Bottom of the lowest band, from local energies, in a body-centred orthorhombic lattice with space group I222

A particle in the infinite continuum has H = −∇² + V, where

V = −1.5 C₁ − 1.5 C₂ + 0.8 C₃
C₁ = cos x cos y
C₂ = cos y cos z
C₃ = sin x sin 2y sin z

The coordinates are the phases bᵢ·r of the conventional cell's reciprocal basis, so ∇² = ∂x² + 0.75∂y² + 1.25∂z², with energies in units of ħ²b₁²/2m. Reciprocal vectors G = (h, j, l) have integer entries with h + j + l even, and |G|² = h² + 0.75j² + 1.25l². Bound the least energy E₀, which is measured from V's mean.

Bounds and percentage ranges are rounded outwards (lower limits down, upper ones up). Percentages come from the printed numbers.

Term by term V ≥ −(1.5×1 + 1.5×1 + 0.8×1) = −3.8, and subdividing the cell proves V ≥ v = −3.01. To improve on E₀ ≥ −3.01, write H = (∇ + ∇S)†·(∇ + ∇S) + ε, with S real and periodic. Here ε = V + ∇²S − |∇S|² is the local energy of exp(−S). The first term is nonnegative and annihilates exp(−S), so min ε ≤ E₀ ≤ max ε (Barta).

Build S from C₁, C₂ and C₃. Each symmetrized wave C below has −∇²C = tC, so its coefficient in ∇Cᵢ·∇Cⱼ is that in CᵢCⱼ times (tᵢ + tⱼ − t)/2.

wave | t | size at most
C₁ | 1.75 | 1
C₂ | 2 | 1
C₃ | 5.25 | 1
C₄ = cos x cos z | 2.25 | 1
C₅ = cos 2y | 3 | 1
C₆ = cos 2x | 4 | 1
C₇ = cos 2z | 5 | 1
C₈ = cos x cos 2y cos z | 5.25 | 1
C₉ = sin 2x sin y sin z | 6 | 1
C₁₀ = sin x sin y sin 2z | 6.75 | 1
C₁₁ = cos 2x cos 2y | 7 | 1
C₁₂ = cos 2y cos 2z | 8 | 1
C₁₃ = cos 2x cos 2z | 9 | 1
C₁₄ = sin 2x sin 3y sin z | 12 | 1
C₁₅ = cos 4y | 12 | 1
C₁₆ = sin x sin 3y sin 2z | 12.75 | 1
C₁₇ = cos 2x cos 4y | 16 | 1
C₁₈ = cos 4y cos 2z | 17 | 1
C₁₉ = cos 2x cos 4y cos 2z | 21 | 1

C₁² = 1/4 + (1/4) C₅ + (1/4) C₆ + (1/4) C₁₁, so |∇C₁|² = 7/16 + (1/16) C₅ − (1/16) C₆ − (7/16) C₁₁
C₁C₂ = (1/2) C₄ + (1/2) C₈, so ∇C₁·∇C₂ = (3/8) C₄ − (3/8) C₈
C₁C₃ = (1/4) C₉ + (1/4) C₁₄, so ∇C₁·∇C₃ = (1/8) C₉ − (5/8) C₁₄
C₂² = 1/4 + (1/4) C₅ + (1/4) C₇ + (1/4) C₁₂, so |∇C₂|² = 1/2 + (1/8) C₅ − (1/8) C₇ − (1/2) C₁₂
C₂C₃ = (1/4) C₁₀ + (1/4) C₁₆, so ∇C₂·∇C₃ = (1/16) C₁₀ − (11/16) C₁₆
C₃² = 1/8 − (1/8) C₆ − (1/8) C₇ + (1/8) C₁₃ − (1/8) C₁₅ + (1/8) C₁₇ + (1/8) C₁₈ − (1/8) C₁₉, so |∇C₃|² = 21/32 − (13/32) C₆ − (11/32) C₇ + (3/32) C₁₃ + (3/32) C₁₅ − (11/32) C₁₇ − (13/32) C₁₈ + (21/32) C₁₉

For S = s₁C₁ + s₂C₂ + s₃C₃, ε has mean −0.4375 s₁² − 0.5 s₂² − 0.65625 s₃², and its terms include C₁ times −1.5 − 1.75 s₁, C₂ times −1.5 − 2 s₂ and C₃ times 0.8 − 5.25 s₃.

The coefficients −6/7, −0.75 and 16/105 would make ∇²S cancel V. Tuned for a term-by-term estimate, S = −0.42 C₁ − 0.46 C₂ + 0.15 C₃ gives
ε = −0.197740625 − 0.765 C₁ − 0.58 C₂ + 0.0125 C₃ − 0.1449 C₄ − 0.037475 C₅ + 0.020165625 C₆ + 0.034184375 C₇ + 0.1449 C₈ + 0.01575 C₉ + 0.008625 C₁₀ + 0.077175 C₁₁ + 0.1058 C₁₂ − 0.002109375 C₁₃ − 0.07875 C₁₄ − 0.002109375 C₁₅ − 0.094875 C₁₆ + 0.007734375 C₁₇ + 0.009140625 C₁₈ − 0.014765625 C₁₉.
The waves add up to at most 2.1560 in size, so E₀ ≥ −2.354.

Tuned for the true minimum, S = −0.49 C₁ − 0.59 C₂ + 0.094 C₃ gives
ε = −0.284892375 − 0.6425 C₁ − 0.32 C₂ + 0.3065 C₃ − 0.216825 C₄ − 0.05851875 C₅ + 0.018595875 C₆ + 0.046549875 C₇ + 0.216825 C₈ + 0.011515 C₉ + 0.0069325 C₁₀ + 0.10504375 C₁₁ + 0.17405 C₁₂ − 0.000828375 C₁₃ − 0.057575 C₁₄ − 0.000828375 C₁₅ − 0.0762575 C₁₆ + 0.003037375 C₁₇ + 0.003589625 C₁₈ − 0.005798625 C₁₉.
At (0, 0, π/2), ε ≈ −1.078, and subdivision proves −1.140 ≤ ε ≤ 0.97 everywhere.

Since min ε is concave in S, it can be maximized numerically, and then proved by subdivision. The listed waves join S in order of their terms' sizes in the last ε above. The shortfall is measured from the upper end of −0.6508 ≤ E₀ ≤ −0.6507, which Ritz's method and a Schur complement give in 485 fully symmetric functions (the ground state is positive, so it has that symmetry).

waves in S | rounded coefficients of C₁, C₂, C₃ | E₀ ≥ | relative shortfall | time
C₁, C₂ and C₃ | −0.49, −0.58, 0.093 | −1.140 | 75% | 82 ms
+ C₄, C₈ | −0.66, −0.60, 0.10 | −1.008 | 55% | 0.3 s
+ C₁₁, C₁₂, C₁₆ | −0.74, −0.64, 0.13 | −0.822 | 26% | 0.8 s
+ C₅, C₆, C₇, C₉, C₁₄ | −0.74, −0.66, 0.13 | −0.787 | 21% | 3.7 s
+ C₁₀, C₁₃, C₁₅, C₁₇, C₁₈, C₁₉ | −0.73, −0.64, 0.14 | −0.752 | 16% | 0.8 s
+ 19 more from the previous row's ε | −0.76, −0.66, 0.13 | −0.724 | 11% | 1.2 s

Add one wave to C₁, C₂ and C₃ and optimize again, for six of the 16 others. C₄ with a rounded coefficient of −0.060 gives E₀ ≥ −1.024 (removing 24% of the shortfall), C₅ with 0.023 gives −1.073 (14%), C₈ with 0.035 gives −1.013 (26%), C₁₁ with 0.035 gives −1.010 (27%) and C₁₂ with 0.030 gives −1.012 (26%). C₁₆ removes little or nothing.

Second-order perturbation theory gives −1.5²×(1/4)/1.75 − 1.5²×(1/4)/2 − 0.8²×(1/8)/5.25 ≈ −0.6179, which is provably too high, by 5.0% to 5.1% of |E₀|.